Delsarte–Yudin bounds for 68 particles on the sphere S² with the flat-topped repulsion exp(−(r/0.8)³)

N = 68 classical particles lie on the unit sphere in ℝ³, and r is the chord between two. The energy E sums exp(−(r/0.8)³) over all 2278 pairs, and E₀ is its minimum. Particles may coincide.

Bounds are rounded outwards (lower ones down, upper ones up). Gaps and the slack on the trial come from the printed bounds.

Write exp(−(r/0.8)³) as f(t), with t = x·y = 1 − r²/2. The zonal polynomials of S² are P₁ = t, P₂ = (3t² − 1)/2, P₃ = (5t³ − 3t)/2, P₄ = (35t⁴ − 30t² + 3)/8, P₅ = (63t⁵ − 70t³ + 15t)/8, … By the addition theorem, each structure factor S_k = 1 + (1/34) Σ_pairs P_k(t) is a sum of squares. For h = Σ c_k P_k,
E = 2312 c₀ − 34 h(1) + Σ_pairs (f − h) + 34 Σ_(k≥1) c_k S_k,
so E₀ ≥ 2312 c₀ − 34 h(1) if h ≤ f and c₁, c₂, … ≥ 0. Numerically f = 0.144 + 0.342 P₁ + 0.347 P₂ + 0.212 P₃ + 0.0626 P₄ − 0.0221 P₅ − 0.0400 P₆ − 0.0268 P₇ + … The negative P₅ term rules out h = f.

Linear programs find h, and interval arithmetic proves h ≤ f. The dual optimum (uncertified) gives a particle w partners at each contact point t, and its first negative S_k shows the least degree worth trying next.
degree | t (w) with w ≥ 0.01 | f(t) | lower bound | next S_k ≤ −0.002 (k ≤ 30) | seconds
1 | −0.015 (67) | 0.004 | 8 | S₂ = −32 | 0.03
2 | −1 (16.7), 0.313 (50.3) | 2×10⁻⁷, 0.043 | 73 | S₃ = −35 | 0.04
3 | −0.584 (33.4), 0.552 (33.5), 1 (0.04) | 2×10⁻⁵, 0.191, 1 | 218.6 | S₄ = −24 | 0.03
4 | −1 (5.3), −0.469 (27.7), 0.426 (29), 1 (5) | 2×10⁻⁷, 5×10⁻⁵, 0.091, 1 | 257.997 | S₇ = −2.2 | 0.05
7 | −0.994 (5.7), −0.454 (27.9), 0.438 (28.6), 1 (4.8) | 2×10⁻⁷, 6×10⁻⁵, 0.098, 1 | 258.167 | S₈ = −1.1 | 0.04
9 | −1 (5.7), −0.447 (28.3), 0.447 (28.3), 1 (4.7) | 2×10⁻⁷, 7×10⁻⁵, 0.103, 1 | 258.210 | – | 0.06

The best of 300 descents puts the particles on 12 sites, to within r = 0.02: 8 sites holding 6 and 4 sites holding 5. Between sites t runs from −0.999 to 0.501. Its S_k start 0.015, 0.010, 0.0064, 0.043, 0.54, 29, 0.15. Its verified energy gives 258.210 ≤ E₀ ≤ 258.897. Random positions average 329.03, so the correlation energy (the amount that the upper bound saves) is 70.13. Relative to the correlation energy, the gap is 358% at degree 1, 265% at 2, 57% at 3, 1.3% at 4, 1.0% at 7 and 0.98% at 9.

A short certificate is exactly
h = 0.12636 + 0.3057 P₁ + 0.3138 P₂ + 0.1911 P₃ + 0.0598 P₄ + 0.0032 P₇,
with h ≤ f proved on 25 subintervals. It has h(1) = 0.99996 against f(1) = 1, so E₀ ≥ 258.145. Its slack on the trial is 0.752. From unrounded values, the S_k supply 54.9% of that, including S₁ (21.5%), S₂ (14.3%), S₃ (5.5%), S₄ (11.5%) and S₇ (2.1%). The table shares out the rest, assigning the trial's pairs to the nearest local minimum of f − h.
t | P₁, P₂, P₃, P₄, P₇ | f | h | pairs | share of slack
−0.994 | −0.994, 0.982, −0.964, 0.941, −0.839 | 2×10⁻⁷ | −0.00003 | 192 | 0.9%
−0.455 | −0.455, −0.189, 0.447, −0.214, −0.123 | 0.00006 | 0.00006 | 961 | 12.5%
0.438 | 0.438, −0.212, −0.447, −0.183, 0.081 | 0.09754 | 0.09754 | 965 | 30.8%
1 | 1, 1, 1, 1, 1 | 1.00000 | 0.99996 | 160 | 0.9%

The same h gives E₀ ≥ 0.06318N² − 0.49998N for every N.
N | lower | trial's sites × occupancy | upper
66 | 242.213 | 6×6 + 6×5 | 243.166
67 | 250.116 | 7×6 + 5×5 | 250.941
68 | 258.145 | 8×6 + 4×5 | 258.897
69 | 266.301 | 9×6 + 3×5 | 266.962
70 | 274.58 | 1×7 + 8×6 + 3×5 | 275.77

Must particles come close? If all pairs have r ≥ r₀, h ≤ f is only needed there, and degree 30 gives E ≥ 258.350 for r₀ = 0.02 and E ≥ 259.092 for r₀ = 0.05. The last exceeds the upper bound, so every ground state has a pair with r < 0.05.